Octupole sum rules for the m = 0 state of planar hydrogen with flux 1/6, and the bounds that they give

In atomic units and the continuum, H = −½∇² − 1/r in the plane, with an Aharonov–Bohm flux at the origin that shifts each angular momentum m to m + 1/6 (with solutions regular there), and ψ is its nodeless state with m = 0, of energy E = −9/8. The operator W = (x + iy)³ raises its angular momentum by 3. Let w be the weights of the normalized Wψ on the levels of H, continuum included, and ω their energies above E, in units of 2|E|. From the sums t_k = Σw/ωᵏ, bound the weight C in the continuum; and X = Σww′/(ω + ω′), this channel's dispersion sum for two such systems. Bounds are rounded outwards. Widths are taken from the printed bounds; other table entries, intermediate steps and diagnostics use unrounded values.

With s = 3r/2, the reduced radial function of Wψ is g = s^(11/3) e⁻ˢ, with the moments ⟨s⁻²⟩ = 18/209, ⟨s⁻¹⟩ = 3/11, ⟨s⟩ = 25/6, ⟨s²⟩ = 175/9 and ⟨s³⟩ = 5425/54. In its channel, K = (H − E)/(2|E|) acts as K sʲg = [(j + 3)sʲ⁻¹ − ½j(j + 19/3)sʲ⁻²]g. Its lowest levels are ω₁ = ½(1 − (2/11)²) = 117/242 and ω₂ = ½(1 − (1/7)²) = 24/49, and the continuum starts at ½. Since Kg = 3g/s, t₋₁ = 9/11 and t₋₂ = 162/209.

Inverse powers stay polynomial (Dalgarno–Lewis). Matching from the top power down gives K⁻¹g = (11/36 + s/4)g, K⁻²g = (143/648 + 13s/72 + s²/20)g and K⁻³g = (319/1458 + 29s/162 + 107s²/1800 + s³/120)g. So t₁ = 11/36 + 25/24 = 97/72, t₂ = ‖K⁻¹g‖²/‖g‖² = 121/1296 + 275/432 + 175/144 = 2521/1296, and likewise t₃ = 34499/11664, t₄ = 1965517/419904 and t₅ = 72251099/9447840. All sums to t₁₈ take 30 ms in exact arithmetic. They are moments in u = 1/ω, which lies between 0 and 242/117. Gauss's rule with k free nodes matches 2k moments, and Radau's, with one more node fixed, matches 2k + 1. If a function's next derivative keeps one sign, so does the error of either.

The continuum is u ≤ 2. Under the weights w, u has mean 97/72 and variance 2521/1296 − (97/72)² = 25/192. By Cantelli, C ≥ (47/72)²/(25/192 + (47/72)²) = 2209/2884 ≈ 0.7659. With k = 2, the rule that has a node at 2 puts the rounded weights 0.2540 at 0.7929, 0.6434 at 1.462 and 0.1026 at 2.000. Its weight below 2, without and with that node, encloses C (Chebyshev–Markov–Stieltjes). The width is that node's weight.
k | last sum used | lower | upper | width/C
1 | t₂ | 0.76 | 1.00 | 24%
2 | t₄ | 0.89 | 1.00 | 11%
3 | t₆ | 0.936 | 1.000 | 6.5%
4 | t₈ | 0.949 | 1.000 | 5.2%
5 | t₁₀ | 0.953 | 1.000 | 4.8%
6 | t₁₂ | 0.953 | 1.000 | 4.8%
The closed-form spectrum gives C = 0.985384 to six digits (uncertified).

For X, the kernel uu′/(u + u′) has negative even derivatives in each variable, so Gauss's rule for w is too high. That for wω, with the kernel u²u′²/(u + u′), is too low. One node each gives 1/(2t₋₁) = 11/18 ≤ X ≤ t₁/2 = 97/144. Two nodes for w are the roots of 833/540 − 233u/90 + u², with 0.4276 at 0.9298 and 0.5724 at 1.659. So X ≤ 0.4276²×0.46488 + 2×0.4276×0.5724×0.59585 + 0.5724²×0.82956 ≈ 0.6485. For wω they are 0.3801 at 0.8026 and 0.4381 at 1.586.
k | last sum used | lower | upper | width/X
1 | t₁ | 0.611 | 0.674 | 9.7%
2 | t₃ | 0.6463 | 0.6485 | 0.34%
3 | t₅ | 0.647619 | 0.647710 | 0.014%
4 | t₇ | 0.6476738 | 0.6476786 | 0.00074%
5 | t₉ | 0.64767667 | 0.64767699 | 4.9×10⁻⁵%
The closed-form spectrum gives X = 0.647677 to six digits (uncertified).